Exactly solvable pieces for the SU(5) Heisenberg model on the checkerboard lattice, J = (1, 1)

SU(5) spins, each with five colours, sit on the infinite checkerboard lattice (a square lattice with both diagonals in every other square). Its 2D cell has two sites (A1, A2), and A2(1,0) is A2 shifted by (1,0) cells. Each cell's six bonds form two symmetry classes:
class 1, J₁ = 1: A1–A2, A1–A2(1,0), A1–A2(0,1), A1–A2(1,1) (making a connected net)
class 2, J₂ = 1: A1–A1(0,1), A2–A2(1,0) (making chains)
H = Σ J Pᵢⱼ counts each bond once, and Pᵢⱼ swaps two sites' colours. Bound the ground-state energy per site, e.

Decimal bounds are rounded outwards (lower ones down, upper ones up). Gaps and percentages come from the printed numbers.

Let pₖ be the mean of ⟨P⟩ over class k. The classes have 2 and 1 bonds per site, so e = 2p₁ + p₂. An operator inequality on a small piece, averaged over its symmetry copies, constrains p₁ and p₂ in any state. Minimizing e under such constraints gives a lower bound. A piece's sites are numbered as listed. The sum C of all swaps within a set equals Σ (column − row) over the boxes of its Young diagram, which has at most five rows, and subsets' diagrams combine by the Littlewood–Richardson rule. Diagrams are given by row lengths, in the order of the C terms.

Single bonds allow −1 ≤ p₁, p₂ ≤ 1, so e ≥ −3, with the optimum p = (−1, −1).

Stars.
(a) On the six-arm star {A1, A2, A1(0,1), A1(0,−1), A2(1,0), A2(0,1), A2(1,1)}, P₁₂+P₁₃+P₁₄+P₁₅+P₁₆+P₁₇ = C(1…7) − C(2…7) has minimum −4, at [2,2,1³] [2,2,1,1] (C = −9, −5) and [3,1⁴] [3,1³] (C = −7, −3), and next −3, for example at [2³,1] [2³] (C = −6, −3). Its bonds 1–2, 1–5, 1–6, 1–7 (class 1) and 1–3, 1–4 (class 2) give 4p₁ + 2p₂ ≥ −4, which the last optimum's −6 violates.
By (a), e = (1/2)(4p₁ + 2p₂) ≥ −2, now at p = (−1/2, −1).

Simplices gain nothing, as p = (−1/2, −1) still satisfies the one inequality kept for these pieces: 2p₁ + p₂ ≥ −3, from equal weights on the triangle {A1, A2, A1(0,−1)}.

Complete multipartite pieces gain nothing, as p = (−1/2, −1) still satisfies both inequalities kept for these pieces: 2p₁ + 2p₂ ≥ −4, from equal weights on the square {A1, A2, A1(0,−1), A2(1,0)} (opposite corners first); and 4p₁ ≥ −4, from equal weights on the square {A1, A1(1,0), A2(1,0), A2(1,1)} (opposite corners first).

Pieces with weighted inner bonds gain nothing, as p = (−1/2, −1) still satisfies all 36 inequalities kept for these pieces, which aren't listed here.

Trial states give upper bounds.
A group of n sites, antisymmetrized in n colours, has P = −1 inside. Between groups of n and m sites with s colours in common, ⟨P⟩ = s/(nm).
Colour {A1, A2, A1(0,−1), A2(1,0)} with 1,2,3,4, {A1(0,1), A1(0,2), A2(0,2), A2(1,2)} with 1,2,3,5 and {A1(−1,0), A2(0,1), A1(−1,1), A2(−1,1)} with 1,2,4,5, and repeat by (2,0) and (1,−3). Then p₁ = (12 × (−1) + 12 × 3/16)/24 = −13/32 and p₂ = (6 × (−1) + 3 × 3/16 + 3 × 1/4)/12 = −25/64, so e ≤ −77/64 < −1.2031.
Colour {A1, A2, A1(0,−1), A2(1,0), A2(1,−1)} with 1,2,3,4,5 and {A1(0,1), A1(0,2), A2(0,2), A1(−1,2), A2(1,2)} with 1,2,3,4,5, and repeat by (2,−3) and (1,1). Then p₁ = (10 × (−1) + 10 × 1/5)/20 = −2/5 and p₂ = (4 × (−1) + 6 × 1/5)/10 = −7/25, so e ≤ −27/25 = −1.08.
Random colours have e = 3/5, and the first state gains 577/320 on that.

Each row keeps the pieces above it, except in the last column. Gaps run from the exact fractions above to the −77/64 of the first state, relative to that gain.
pieces added | inequalities kept for these pieces (the strongest for each left side) | e ≥ | gap | e ≥ from these and single bonds
single bonds | 4 | −3.0000 | 99.7% | −3.0000
stars | 6 | −2.0000 | 44% | −2.0000
simplices | 1 | −2.0000 | 44% | −3.0000
complete multipartite pieces | 2 | −2.0000 | 44% | −3.0000
pieces with weighted inner bonds | 36 | −2.0000 | 44% | −3.0000
Of the inequalities kept in all rows together, 41 aren't printed above, as no bound in the table needs them.

So −2.0000 ≤ e ≤ −1.2031. With e ≤ −77/64, single bonds and the lettered inequalities force p₁ ≤ −0.101; p₂ ≤ 0.797. Separable pairs have p₁ ≥ 0, so there are entangled bonds in class 1.

Varying J₂ alone also uses:
  4p₁ − p₂ ≥ −3, from weights 2 (1–2, 1–3) and −1 (2–3) on the triangle {A1, A2, A2(1,0)}
The bound is then a broken line:
J₂ | optimal p | e ≥
0 to 1 | (−5/6, −1/3) | −5/3 − (1/3)J₂
1 to 2 | (−1/2, −1) | −1 − J₂